Raising a lower bound a few operators at a time: the out-of-plane π electrons of ethynol with its C1–C2 bond stretched to 1.55 Å

Ethynol (C₂H₂O, SMILES C#CO, with its heavy atoms numbered from the left), with its C1–C2 bond stretched from 1.20 to 1.55 Å. We keep 4 electrons in 3 localized RHF/cc-pVDZ orbitals, and freeze the other 18. Filled in the mean field: 1 = p(O), 2 = π(C1–C2). Empty: 3 = π*(C1–C2).

Let a_p and b_p remove an up and a down electron from orbital p, and E_pq = a_p†a_q + b_p†b_q. Then H = Σ h_pq E_pq + ½ Σ (pq|rs) (E_pq E_rs − δ_qr E_ps) is defined by these rounded integrals, with h_pq = h_qp and (pq|rs) = (qp|rs) = (rs|pq). Any others are set to zero. That can drop small repulsion integrals, apart from their mean field, which we add to h. With that and the rounding, this H is only a model of the active space. Energies are in millihartree.
h11 = −1813, h22 = −1249, h33 = −1157, h12 = −85, h13 = −58, h23 = 119
(11|11) = 728, (11|22) = 240, (11|33) = 348, (22|22) = 437, (22|33) = 421, (33|33) = 483
(12|12) = 8, (13|13) = 51, (23|23) = 126
(11|12) = 9, (11|13) = 118, (11|23) = −80, (22|12) = −4, (22|13) = −44, (22|23) = 34, (33|12) = 14, (33|13) = −34, (33|23) = −46
(12|13) = −6, (12|23) = −28

E₀ is the lowest energy of this finite-basis H for 4 electrons with total spin 0. ⟨H⟩ is linear in the moments γ_pq = ⟨E_pq⟩ and Γ(pq|rs) = ⟨E_pq E_rs⟩ − δ_qr γ_ps, the spin-free one- and two-electron reduced density matrices (RDMs). As H is real, we can take the state to be real, with γ_pq = γ_qp and Γ(pq|rs) = Γ(rs|pq) = Γ(qp|sr). Minimizing ⟨H⟩ over all values of the moments that meet a chosen set of necessary conditions is a semidefinite program, and gives a lower bound (the variational 2-RDM method, or bootstrap).

Our operators are the excitations E_pq, the triplet excitations M_pq = √6 b_p†a_q, the singlet pairs S_pq = b_q a_p + b_p a_q, the triplet pairs T_pq = √6 a_q a_p, the hole pairs S† and T†, and c_p = √2 a_p and c†. The square roots only clear fractions. Averaging a state over all directions of its spin leaves γ and Γ unchanged, so we always do so, for trial states too. Then γ and Γ determine the averages of our operators' products. Normal ordering gives
⟨E_pq†E_rs⟩ = δ_pr γ_qs + Γ(qp|rs)
⟨M_pq†M_rs⟩ = 3δ_pr γ_qs − Γ(qp|rs) − 2Γ(qs|rp)
⟨S_pq†S_rs⟩ = Γ(pr|qs) + Γ(ps|qr)
For holes, add 2δ_pq w_rs + 2δ_rs w_pq − δ_ps w_rq − δ_rq w_ps to each Γ(pq|rs), where w = δ − γ.

The N-representability conditions that we impose are:
- Sum rules, two for the number of electrons and one for the total spin: R = Σ γ_pp − 4, R_pq = Σ_r Γ(pq|rr) − 3γ_pq and V_pq = Σ_r Γ(pr|rq) are zero.
- Box bounds: 0 ≤ γ_pp ≤ 2, 0 ≤ Γ(pp|qq) ≤ 4, and any other γ is within ±1 and Γ within ±2.
- ⟨A†A⟩ ≥ 0 for each single operator A above.
- The square O†O has ⟨O†O⟩ ≥ 0 for every real combination O of the operators in a chosen basis, so that their moment matrix ⟨A†B⟩ is positive semidefinite. It has a block for each type of operator, and the constant 1 counts as type E. Complete blocks give the P (S, T), Q (S†, T†) and G (E, M) conditions. With only two holes, Q alone would already be exact.

This H is small enough to diagonalize, so we do that first. To make a trial state, we take the main kets of the exact lowest state, and optimize and round their amplitudes. This trial state, which we don't normalize, gives an upper bound. In its kets, pq creates the singlet pair a_p†b_q† + a_q†b_p†, and pp creates a_p†b_p†.
ψ = 200|11 22⟩ − 44|11 33⟩ − 9|11 23⟩ − 6|22 33⟩ − 4|12 33⟩
Its energy is U ≈ −4044.537, and its correlation energy, counted from its first ket, is 30. The orbitals hold 2.00, 1.90 and 0.10 electrons. By the gap we mean U minus the lower bound, and by a gain or loss a rise or fall of the lower bound. We also solve with complete blocks beforehand, and use that bound and E₀ to judge our progress and decide when to stop.

We start with an empty basis. The bound is then −6022.

At each step we look for single operators or small groups that would rule out the current minimizer, and shortlist them, mainly by cheap estimates that use ψ. We try each candidate by solving again, and keep the one that raises the bound most per operator. Those that we show or work through are picked afterwards: the winner, and a sample that favours large gains and violations. Choices are made before rounding, and ties or very near ties are broken arbitrarily. Gains, losses and computed bounds follow from the rounded gaps, so a very small gain or loss shows as zero. Moments, matrix entries, weights and other diagnostics are each rounded from unrounded values, so they can disagree in the last digits, or show as zero when small. Numbers are computed in floating point unless they are called proved. Proved bounds are rounded outwards, and the windows between them come from the printed numbers, as do percentages. By the minimizer we mean the optimal moments, taken near their analytic centre if they aren't unique.

The dual solution is a certificate: it writes ⟨H⟩ as the bound plus nonnegative terms, such as weighted squares. A term's slack is its value in ψ, so the slacks add up to the gap and show where the bound, or ψ, falls short. In a tight certificate, an operator's square can therefore have a large weight only if the operator nearly annihilates ψ. A certificate's split into squares isn't unique, so squares that we quote in different places can come from different splits.

Step 1. The gap is 1977. We try 22 candidates, and show 11.
(a) The minimizer has Γ(13|33) = 2 (0.00 in ψ; coefficient −68 in ⟨H⟩, counting every term with this moment), Γ(12|32) = 2 (0.00 in ψ; coefficient −56 in ⟨H⟩), Γ(23|23) = −2 (−0.42 in ψ; coefficient 126 in ⟨H⟩), Γ(11|33) = 0, Γ(13|31) = 0, Γ(22|22) = 2 and Γ(33|33) = 0. For O = S13 − S33 − 0.7 S22,
⟨O†O⟩ = [Γ(11|33) + Γ(13|31)] + 2Γ(33|33) + 0.98Γ(22|22) − 4Γ(13|33) − 2.8Γ(12|32) + 2.8Γ(23|23) = 0.00 + 0.00 + 1.96 − 8.00 − 5.60 − 5.60 = −17.24, against 1.0 in ψ.
Adding S13, S22 and S33 would constrain Γ(23|23), Γ(12|32) and Γ(13|33), whose box-bound terms have slack 199 + 112 + 101 = 412. They gain 436.
(b) The minimizer has Γ(11|13) = −2 (0.00 in ψ; coefficient 236 in ⟨H⟩), γ13 = 0.67 (0.00 in ψ; coefficient −116 in ⟨H⟩), γ11 = 2, γ33 = 0 and Γ(11|11) = 2. For O = M11 − M13,
⟨O†O⟩ = [3γ11 − 3Γ(11|11)] + [3γ33 − 2Γ(11|33) − Γ(13|31)] − 2[3γ13 − 3Γ(11|13)] = 0.00 + 0.00 − 16.02 = −16.02, against less than 0.1 in ψ.
Adding M11 and M13 would constrain Γ(11|13), whose box-bound term has slack 506. They gain 709.
Gains from other candidates: E23 and E32 → 210; M11, M12 and M13 → 895; M12 and M32 → 222; M13 and M33 → 101; M22 and M23 → 321; M22 and M32 → 288; S11 and S13 → 477; S11† and S13† → 709; S22† and S33† → 226.
We keep M11 and M13. Since M13 puts an electron into the nearly full p(O), it nearly annihilates ψ, and its square averages to only 0.0074 there. The new certificate has M13 in the square of M13 − 0.89 M11, with weight 59.

Step 2. The gap is 1268. We try 22 candidates, and show 7.
Terms with most slack, taking at most one from each block: 159(2 + Γ(22|23)) has 305; 126(2 + Γ(23|23)) has 199.
(a) The minimizer has Γ(22|23) = −2 (−0.09 in ψ; coefficient 68 in ⟨H⟩), Γ(12|22) = 2 (0.00 in ψ; coefficient −8 in ⟨H⟩), Γ(13|22) = 2 (0.00 in ψ; coefficient −88 in ⟨H⟩), Γ(11|22) = 4, Γ(12|21) = −2, Γ(12|23) = 2, Γ(22|22) = 2, Γ(22|33) = 0 and Γ(23|32) = 0. For O = S23 − 0.8 S12 + 0.7 S22,
⟨O†O⟩ = [Γ(22|33) + Γ(23|32)] + 0.64[Γ(11|22) + Γ(12|21)] + 0.98Γ(22|22) − 1.6[Γ(12|23) + Γ(13|22)] + 2.8Γ(22|23) − 2.24Γ(12|22) = 0.00 + 1.28 + 1.96 − 6.40 − 5.60 − 4.48 = −13.24, against 2.8 in ψ.
Adding S12, S22 and S23 would constrain Γ(22|23), Γ(12|23), Γ(12|22) and Γ(13|22), whose box-bound terms have slack 305 + 85 + 52 + 43 = 485. They gain 435.
(b) The minimizer has γ23 = 0.67 (−0.07 in ψ; coefficient 238 in ⟨H⟩), γ22 = 2 and γ33 = 0. For O = M22 − M23,
⟨O†O⟩ = [3γ22 − 3Γ(22|22)] + [3γ33 − 2Γ(22|33) − Γ(23|32)] − 2[3γ23 − 3Γ(22|23)] = 0.00 + 0.00 − 16.02 = −16.02, against 0.2 in ψ.
Adding M22 and M23 would constrain Γ(22|23), Γ(11|23), Γ(12|23), Γ(13|22) and Γ(13|32), whose box-bound terms have slack 305 + 172 + 85 + 43 + 20 = 625. They gain 632, and separately they gain 152 and 160.
Gains from other candidates: E23 and E32 → 210; M12 → 186; M21 → 24; M33 → 152; S12† and S23† → 152.
We keep M22 and M23.

In tables, O combines the new operators, and perhaps some already in the basis, so that its square has a negative average at the minimizer.

Step 3. The gap is 636. We try 22 candidates, and show 6.
Terms with most slack: 126(2 + Γ(23|23)) has 199; 56(2 − Γ(12|32)) has 112; 51(2 + Γ(13|13)) has 99.
The off-diagonal moments that lower the minimizer's energy most, relative to ψ, are Γ(11|23) = 2 (−0.13 in ψ; coefficient −160 in ⟨H⟩), Γ(23|23) = −2 (−0.42 in ψ; coefficient 126 in ⟨H⟩) and γ12 = 1 (0.01 in ψ; coefficient −170 in ⟨H⟩).
The minimizer has Γ(23|23) = −2 (−0.42 in ψ; coefficient 126 in ⟨H⟩), Γ(22|22) = 2 and Γ(33|33) = 0. For O = S33 + 0.6 S22,
⟨O†O⟩ = 2Γ(33|33) + 0.72Γ(22|22) + 2.4Γ(23|23) = 0.00 + 1.44 − 4.80 = −3.36, against 0.56 in ψ.
Adding S22 and S33 would constrain Γ(23|23), whose box-bound term has slack 199. They gain 173.
Other candidates:
add | O | ⟨O†O⟩ | in ψ | gain
E12, E23 | E12 − E23 | −4.0 | 0.10 | 112
M12 | M12 + M22 | −12 | <0.1 | 270
M21 | M13 + M21 | −12 | 0.3 | 182
S13, S22 | S13 − 0.6 S22 | −3.4 | 1.5 | 105
S22†, S33† | S22† + 0.6 S33† | −3.4 | 0.55 | 222
We keep M12, which moves an electron from π(C1–C2) to p(O) and flips its spin. Since M12 puts an electron into the nearly full p(O), it nearly annihilates ψ, and its square averages to only 0.0051 there. The new certificate has M12 in the square of M12 + 0.52 M13 + 0.33 M22 + 0.14 M23 + …, with weight 67, and its cross terms with M12 supply all of the coefficient −56 of Γ(12|32) in ⟨H⟩.

Step 4. The gap is 366. We try 22 candidates, and show 9.
Terms with most slack: 126(2 + Γ(23|23)) has 199; 51(2 + Γ(13|13)) has 99.
Off the diagonal, the energy is lowered most by Γ(11|23) = 2 (−0.13 in ψ; coefficient −160 in ⟨H⟩), Γ(23|23) = −2 (−0.42 in ψ; coefficient 126 in ⟨H⟩), Γ(13|13) = −2 (−0.06 in ψ; coefficient 51 in ⟨H⟩) and Γ(12|13) = 2 (0.00 in ψ; coefficient −12 in ⟨H⟩).
The minimizer has Γ(12|13) = 2 (0.00 in ψ; coefficient −12 in ⟨H⟩), γ11 = 2, γ33 = 0, Γ(12|21) = −2 and Γ(13|31) = 0. For O = E13 − E21,
⟨O†O⟩ = [γ33 + Γ(13|31)] + [γ11 + Γ(12|21)] − 2Γ(12|13) = 0.00 + 0.00 − 4.00 = −4.00, against 0.10 in ψ.
Adding E13 and E21 would constrain Γ(12|13), whose box-bound term has slack 24. They gain 24.
Other candidates:
add | O | ⟨O†O⟩ | in ψ | gain
E12, E21 | E12 + E21 | −4.0 | 0.13 | 16
E23, E32 | E23 + 0.6 E32 | −1.7 | 0.29 | 201
M31 | M12 + 0.6 M31 | −5.0 | 2.1 | 121
M32 | M23 − 0.6 M32 | −5.0 | 0.82 | 225
S11, S22, S23 | S23 − 0.8 S11 − 0.6 S22 | −8.6 | 4.2 | 25
S11, S23 | S23 − 0.6 S11 | −3.4 | 1.5 | 23
S22, S33 | S33 + 0.6 S22 | −3.4 | 0.56 | 198
S11†, S22†, S33† | S11† + S22† + 0.7 S33† | −17 | 0.8 | 338
We keep M32, which moves an electron from π(C1–C2) to π*(C1–C2) and flips its spin. To see why M23 and M32 go together, note that M23|11 33⟩ = −M32|11 22⟩. These kets have amplitudes −44 and 200 in ψ, so they cancel in M23 − 0.22 M32. Its square averages to 0.0023 in ψ, against 0.28 for M23 alone. The new certificate has M32 in the square of M23 − 0.23 M32 + 0.09 M11 + …, with weight 92, and its cross terms with M32 supply all of the coefficient 126 of Γ(23|23) in ⟨H⟩.

Step 5. The gap is 141.4. We try 22 candidates, and show 9.
Terms with most slack: 51(2 + Γ(13|13)) has 99; 12(2 − Γ(12|13)) has 24.
(a) The minimizer has Γ(12|13) = 2 (0.00 in ψ; coefficient −12 in ⟨H⟩), γ11 = 1.99, γ22 = 1.90, Γ(11|22) = 3.78, Γ(11|33) = 0.21, Γ(12|21) = −1.87 and Γ(13|31) = −0.10. For O = M12 + 0.6 M31,
⟨O†O⟩ = [3γ22 − 2Γ(11|22) − Γ(12|21)] + 0.36[3γ11 − 2Γ(11|33) − Γ(13|31)] − 3.6Γ(12|13) = 0.01 + 2.03 − 7.20 = −5.16, against 2.1 in ψ.
Adding M31 would constrain Γ(13|13) and Γ(12|13), whose box-bound terms have slack 99 + 24 = 123. It gains 115.1.
(b) The minimizer has Γ(12|12) = −2 (0.01 in ψ; coefficient 8 in ⟨H⟩). For O = M12 − M21,
⟨O†O⟩ = [3γ22 − 2Γ(11|22) − Γ(12|21)] + [3γ11 − 2Γ(11|22) − Γ(12|21)] + 6Γ(12|12) = 0.01 + 0.28 − 12.00 = −11.71, against 0.4 in ψ.
Adding M21 would constrain Γ(12|13) and Γ(12|12), whose box-bound terms have slack 24 + 16 = 40. It gains 40.0.
(c) The minimizer has Γ(13|13) = −2 (−0.06 in ψ; coefficient 51 in ⟨H⟩), γ33 = 0.12 and Γ(12|31) = 0.08. For O = E13 − 0.8 E21 + 0.5 E31,
⟨O†O⟩ = [γ33 + Γ(13|31)] + 0.64[γ11 + Γ(12|21)] + 0.25[γ11 + Γ(13|31)] − 1.6Γ(12|13) + Γ(13|13) − 0.8Γ(12|31) = 0.02 + 0.08 + 0.47 − 3.20 − 2.00 − 0.06 = −4.69, against 0.43 in ψ.
Adding E13, E21 and E31 would constrain Γ(13|13) and Γ(12|13), whose box-bound terms have slack 99 + 24 = 123. They gain 101.1.
Gains from other candidates: E12 and E31 → 18.2; S11 and S23 → 21.6; S11 and S33 → 69.8; S11† and S22† → 16.0; S11†, S22† and S23† → 40.3; S11†, S22† and S33† → 115.2.
We keep M31, which moves an electron from p(O) to π*(C1–C2) and flips its spin.

Step 6. The gap is 26.26. We try 17 candidates, and show 8.
The minimizer has Γ(12|12) = −2 (0.01 in ψ; coefficient 8 in ⟨H⟩), γ11 = 1.85, γ22 = 1.87 and Γ(12|21) = −1.59. For O = E12 + E21,
⟨O†O⟩ = [γ22 + Γ(12|21)] + [γ11 + Γ(12|21)] + 2Γ(12|12) = 0.28 + 0.26 − 4.00 = −3.46, against 0.13 in ψ.
Adding E12 and E21 would constrain Γ(12|12), whose box-bound term has slack 16.1. They gain 13.73.
Other candidates:
add | O | ⟨O†O⟩ | in ψ | gain
M21 | M12 − M21 | −12 | 0.4 | 23.60
S11, S22, S33 | S11 + S22 + 0.9 S33 | −3.5 | 6.3 | 11.22
S11†, S13† | S11† + 0.9 S13† | −0.45 | 0.003 | 7.75
S11†, S22† | S11† + S22† | −8.0 | 0.24 | 16.00
S11†, S23† | S11† − S23† | −0.61 | 0.021 | 3.81
S12†, S23† | S23† − 0.6 S12† | −0.18 | 0.004 | 6.33
S22†, S33† | S22† + 0.3 S33† | −0.24 | 0.024 | 8.45
We keep M21, which moves an electron from p(O) to π(C1–C2) and flips its spin. The new certificate has M21 in the square of M23 − 0.45 M22 − 0.32 M11 + 0.17 M21 − 0.09 M12 + …, with weight 88, and its cross terms with M21 supply all of the coefficient 8 of Γ(12|12) in ⟨H⟩.

If a square averages to −v at the minimizer, forcing it up to zero should raise the bound by about kv²/2, where k is its stiffness. A new operator often gains more than that, since it allows other squares too. One extra solve gives the stiffness of every square: 1/k = gᵀ(∇²Φ)⁻¹g, where g is the gradient of that average with respect to the independent moments, and Φ = −μ Σ log det is the interior-point solver's barrier, summed over the blocks and scalar inequalities, at the central path's point with μ = gap/200. These estimates can be a poor guide, so we leave them out at steps where box bounds account for much of the gap, and out of a step's table, or its set of worked examples, if that has an estimate far above the gap.

Step 7. The gap is 2.664. We try 11 candidates, and show 6.
Terms with most slack: the square of M13 − 0.6 M11 + 0.43 M23 − 0.21 M22 + … with weight 87 has 1.4; the square of S11† with weight 128 has 0.44.
The minimizer has Γ(11|11) = 1.966 (1.997 in ψ) and Γ(13|13) = −0.14 (−0.06 in ψ; coefficient 51 in ⟨H⟩). For A = S11† and B = S33†,
⟨A†A⟩ = 4 − 4γ11 + 2Γ(11|11) = 0
⟨A†B⟩ = 2Γ(13|13) = −0.28, ⟨B†B⟩ = 4 − 4γ33 + 2Γ(33|33) = 3.75
So O = A + 0.1B has ⟨O†O⟩ = −0.019, against 0.019 in ψ.
Adding S11† and S33† would give the enlarged matrix the lowest eigenvalue −0.021, whose eigenvector's square has stiffness 5000, which suggests a gain of 1.1. They gain 2.122.
Other candidates:
add | lowest eigenvector of the enlarged matrix | eigenvalue −v | eigenvector's square in ψ | k | kv²/2 | gain
S11†, S13† | 0.7 S11† + 0.7 S13† | −0.020 | 0.0018 | 3200 | 0.64 | 1.028
S11†, S23† | 0.8 S11† − 0.6 S23† | −0.0092 | 0.010 | 1900 | 0.080 | 0.134
S11†, S23†, S33† | 0.8 S11† − 0.6 S23† + 0.09 S33† | −0.038 | 0.0050 | 1800 | 1.3 | 2.555
S22†, S23† | S23† + 0.2 S22† | −0.0042 | 0.00023 | 24000 | 0.21 | 0.381
S22†, S33† | S22† + 0.2 S33† | −0.026 | 0.0002 | 4400 | 1.5 | 1.992
We keep S11† and S33†. Note that S11†|22 33⟩ = S33†|11 22⟩. These kets have amplitudes −6 and 200 in ψ, so they cancel in S11† + 0.03 S33†. Its square averages to 0 in ψ, against 0.0034 for S11† alone. The new certificate has S33† in the square of S11† + 0.03 S33†, with weight 251, and its cross terms with S33† supply 34 of the coefficient 51 of Γ(13|13) in ⟨H⟩.

Step 8. The gap is 0.542. We try 4 candidates.
Slack in each block or other part of the certificate, leaving out any that rounds to zero: M 0.52, S† 0.02.
As a check, we then solve for each operator not yet in block S†, with these gains: S12† → 0.149; S13† → 0.448; S22† → 0.472; S23† → 0.433.
The best of these is also the best of our candidates. We keep S22†, which puts a singlet pair into π(C1–C2). Note that S22†|11 33⟩ = S33†|11 22⟩. These kets have amplitudes −44 and 200 in ψ, so they cancel in S22† + 0.22 S33†. Its square averages to 0 in ψ, against 0.18 for S22† alone. The new certificate has S22† in the square of S22† + 0.23 S33† + 0.16 S11†, with weight 87, and its cross terms with S22† supply 79 of the coefficient 126 of Γ(23|23) in ⟨H⟩.

With 11 operators added, the bound is −4044.607 and the gap is 0.070. We stop here, because little is left to gain in this way.

To judge what completing one block would gain, we can add up kv²/2 over the negative eigenvectors that it would have at the last minimizer:
block | lowest eigenvalue | Σ kv²/2 | gain
E | −0.00011 | 0.007 | 0.008
M | 0 | 0 | 0.000
S | 0.0008 | 0 | 0.000
S† | −0.0038 | 0.025 | 0.013
T | 0.0050 | 0 | 0.000
T† | 0 | 0 | 0.000
Completing every block, which gives all of P, Q and G, would leave a gap of 0.057. Adding the T1 and T2 conditions as well, ⟨O†O + OO†⟩ ≥ 0 for every cubic O, would leave 0.057.

To see which of the first 7 choices still matter, we take each out of the final basis in turn:
operators | gain when added | loss if removed now
M11, M13 | 709 | 688
M22, M23 | 632 | 411
M12 | 270 | 43.6
M32 | 225 | 0.976
M31 | 115.1 | 0.607
M21 | 23.60 | 1.177
S11†, S33† | 2.122 | 2.594

A cheaper search takes the candidate with the highest score per operator at each step, without trying the others. Let −v be the lowest eigenvalue that the candidate's block would have at the minimizer, and s the average in ψ of that eigenvector's square. To offset the factors √6, we divide the violations in blocks M, T and T† by 3 before comparing them. From the same start, each score picks up to 11 operators, and stops sooner if it finds no candidate that fits. These are its picks, and the gap after each:
By the violation v: S11† and S13† → 1268; S22† → 1140; S23† → 784; S12† → 326; S33† → 0.057.
By the relative violation v/(v + s): M11 and M12 → 1951; M13 → 1082; M22 → 894; M23 → 366; M21 → 326; M32 → 101.4; M31 → 2.664; S23† and S33† → 2.554; S12† → 1.799.
By their product v²/(v + s): S11† and S13† → 1268; S22† → 1140; S23† → 784; S12† → 326; S33† → 0.057.
The search above left 0.070 after 11 operators.

For a proof in whole numbers, we take the conditions that we chose, and leave out operators or split blocks wherever that loses little. We then search for whole numbers near their sum-of-squares certificate for 400⟨H⟩, by lattice reduction and simulated annealing, having found nothing good enough for 10⟨H⟩, 20⟨H⟩, 40⟨H⟩ or 100⟨H⟩. Each Gram matrix Z below is given by its lower triangle. It is positive semidefinite, since in Gaussian elimination every pivot is positive, and so Σ Z_AB ⟨A†B⟩ ≥ 0.

M13: 57513
M11: −20800 56040
M22: 5932 41105 53299
M12: 22940 3859 7171 23355
M23: 4821 −19711 −10864 3634 16771
M32: −67 2168 197 −534 −3134 685
M21: 1515 1579 0 3166 −222 99 587
M31: −1806 534 −109 −715 67 −50 −64 61
Pivots: 57513, 48518, 14132, 8586, 349, 0.01, 0.21, 0.01

S11†: 37157
S22†: 5549 34523
S33†: 2391 7899 1842
Pivots: 37157, 33694, 0.003

Sum rules: −330938 R + 138566 R11 + 30284 R12 − 26578 R13 + 87529 R22 − 7582 R23 + 115782 R33 + 100840 V11 + 9542 V12 − 620 V13 + 90722 V22 − 29220 V23 − 22866 V33
Subtract the averages of all these from 400⟨H⟩. For example, these coefficients of 400⟨H⟩ split as follows:
γ23: 95200 = 72456 (M) + 22746 (sum rules) − 2 (remainder)
Γ(11|23): −64000 = −56418 (M) − 7582 (sum rules)
Γ(12|21): 3200 = −188362 (M) + 191562 (sum rules)
Γ(13|13): 20400 = 10836 (M) + 9564 (S†)
Γ(13|31): 20400 = −57574 (M) + 77974 (sum rules)
Γ(22|23): 27200 = 64002 (M) − 36802 (sum rules)
Γ(23|23): 50400 = 18804 (M) + 31596 (S†)
The remainder is −1617840 − 2γ12 − 2γ13 − 2γ23 + 2Γ(11|12) + 2Γ(11|13) − Γ(11|22) − 2Γ(12|32) − 2Γ(13|33) + Γ(22|33) + 2Γ(23|33), which by the box bounds is at least −1617870.
So E₀ ≥ −1617870/400. The computed bound was −4044.607, so this shorter proof gives up 0.068.

With the trial state, we have proved −4044.675 ≤ E₀ ≤ −4044.536, a window of 0.139, or 0.46% of ψ's correlation energy. Our earlier diagonalization gave E₀ ≈ −4044.594, so the lower bound is off by 0.081 and the upper by 0.058.